Temple and Schur bounds for Mn₃Fe₂ as a 5-site fragment of the triangular lattice

Sites 1, 2, 4 are Mn³⁺ (s = 2); sites 3, 5 are Fe³⁺ (s = 5/2). H = Σ J Sᵢ·Sⱼ over 6 bonds (model values, cm⁻¹):
J = 30 on 1–3, 2–3, 3–4
J = 10 on 3–5
J = −8 on 1–2, 2–4
Bound E(S), the lowest energy of total spin S, and find the ground state's spin.

Bounds are rounded outwards (lower ones down, upper ones up), and the squared elements w and the terms of Schur's sum are rounded up. Errors and differences come from the printed numbers.

With S(…) summing spins, H is H₀ = −8 S(1,4)·S₂ + 30 S(1,2,4)·S₃ plus V = 10 S₃·S₅. If S(1,4), S(1,2,4) and S(1,2,3,4) have spins a, b and c, H₀ has Kambe's levels ε = 4 a(a+1) − 19 b(b+1) + 15 c(c+1) − 107.25. Also 10 S₃·S₅ ≥ −10×(5/2)×(5/2 + 1) = −87.5.

By Weyl, a sector's nth level is at least its nth ε − 87.5; ρ is this bound for n = 2. Its first Kambe state has ⟨H⟩ = η ≥ E, where each bond of V adds J × projection factors × the dot product of the groups it joins. V's squared elements w to other states follow from 6j symbols, and only nonzero ones are listed. Temple gives E ≥ η − Σw/(ρ − η) if η < ρ. The Schur complement gives E ≥ L if L < ρ and Σ w/(ε − 87.5 − L) ≤ η − L.

S = 6, 53 multiplets: (a, b, c) = (4, 6, 7/2) at ε = −589, (4, 6, 9/2) at −454, (3, 5, 7/2) at −393, (4, 5, 7/2) at −361, …
  η = −589 + 10×(−5/9)×(35/4) = −11477/18, between −637.6112 and −637.6111, and ρ = −541.5.
  To (4, 6, 9/2) at −454: w = 10²×980/81 < 1209.9
  Temple: E ≥ −637.6112 − 1209.9/96.1111 ≥ −650.20.
  Schur: L = −648.88 works, as 1209.9/107.38 ≤ 11.2675 ≤ 11.2688.

S = 5, 70 multiplets: (a, b, c) = (4, 6, 7/2) at ε = −589, (3, 5, 5/2) at −498, (4, 5, 5/2) at −466, (4, 6, 9/2) at −454, …
  η = −589 + 10×(−5/9)×(11/4) = −10877/18, between −604.278 and −604.277, and ρ = −585.5.
  To (4, 6, 9/2) at −454: w = 10²×1274/81 < 1573
  Temple: E ≥ −604.278 − 1573/18.777 ≥ −688.06, worse than Weyl's −676.5.
  Schur: L = −623.47 works, as 1573/81.97 ≤ 19.19 ≤ 19.192.

S = 4, 82 multiplets: (a, b, c) = (4, 6, 7/2) at ε = −589, (3, 5, 5/2) at −498, (4, 5, 5/2) at −466, (4, 6, 9/2) at −454, …
  η = −589 + 10×(−5/9)×(−9/4) = −576.5, and ρ = −585.5.
  To (4, 6, 9/2) at −454: w = 10²×14 = 1400
  Temple fails, as η ≥ ρ.
  Schur: L = −600.31 works, as 1400/58.81 ≤ 23.806 ≤ 23.81.

S = 3, 85 multiplets: (a, b, c) = (4, 6, 7/2) at ε = −589, (3, 5, 5/2) at −498, (4, 5, 5/2) at −466, (4, 6, 9/2) at −454, …
  η = −589 + 10×(−5/9)×(−25/4) = −9977/18, between −554.278 and −554.277, and ρ = −585.5.
  To (4, 6, 9/2) at −454: w = 10²×770/81 < 950.7
  Temple fails, as η ≥ ρ.
  Schur: L = −585.51 works, as 950.7/44.01 ≤ 21.602 ≤ 31.232. Only L < ρ stops L from rising, although V doesn't couple the first state to the second.

Diagonalization certifies −644.4304 ≤ E(6) ≤ −644.4303. Errors from that upper end, relative to η − E ≈ −637.6111 + 644.4303 = 6.8192, with Schur and Ritz keeping the lowest Kambe states exactly:
  Weyl: ≥ −676.5 (470%)
  Temple: ≥ −650.20 (85%)
  1 state: ≥ −648.88 (65%), ≤ −637.6111 (100%)
  2 to 3 states: ≥ −644.497 (0.98%), ≤ −644.22 (3.1%)
  5 states: ≥ −644.4307 (<0.01%), ≤ −644.4283 (0.029%)
Second-order perturbation theory, −637.6111 − 1209.9/135 ≈ −646.57, is too low by 31% of η − E.

For other spins Weyl gives E(1) ≥ −676.5 from (4, 6, 7/2), E(2) ≥ −676.5 from (4, 6, 7/2), E(0) ≥ −585.5 from (3, 5, 5/2), and no less for the rest. Schur improves that to E(1) ≥ −585.51 and E(2) ≥ −585.51. So S = 6 is lowest, by between −623.47 + 644.4303 = 20.9603 and −604.277 + 644.4304 = 40.1534 cm⁻¹.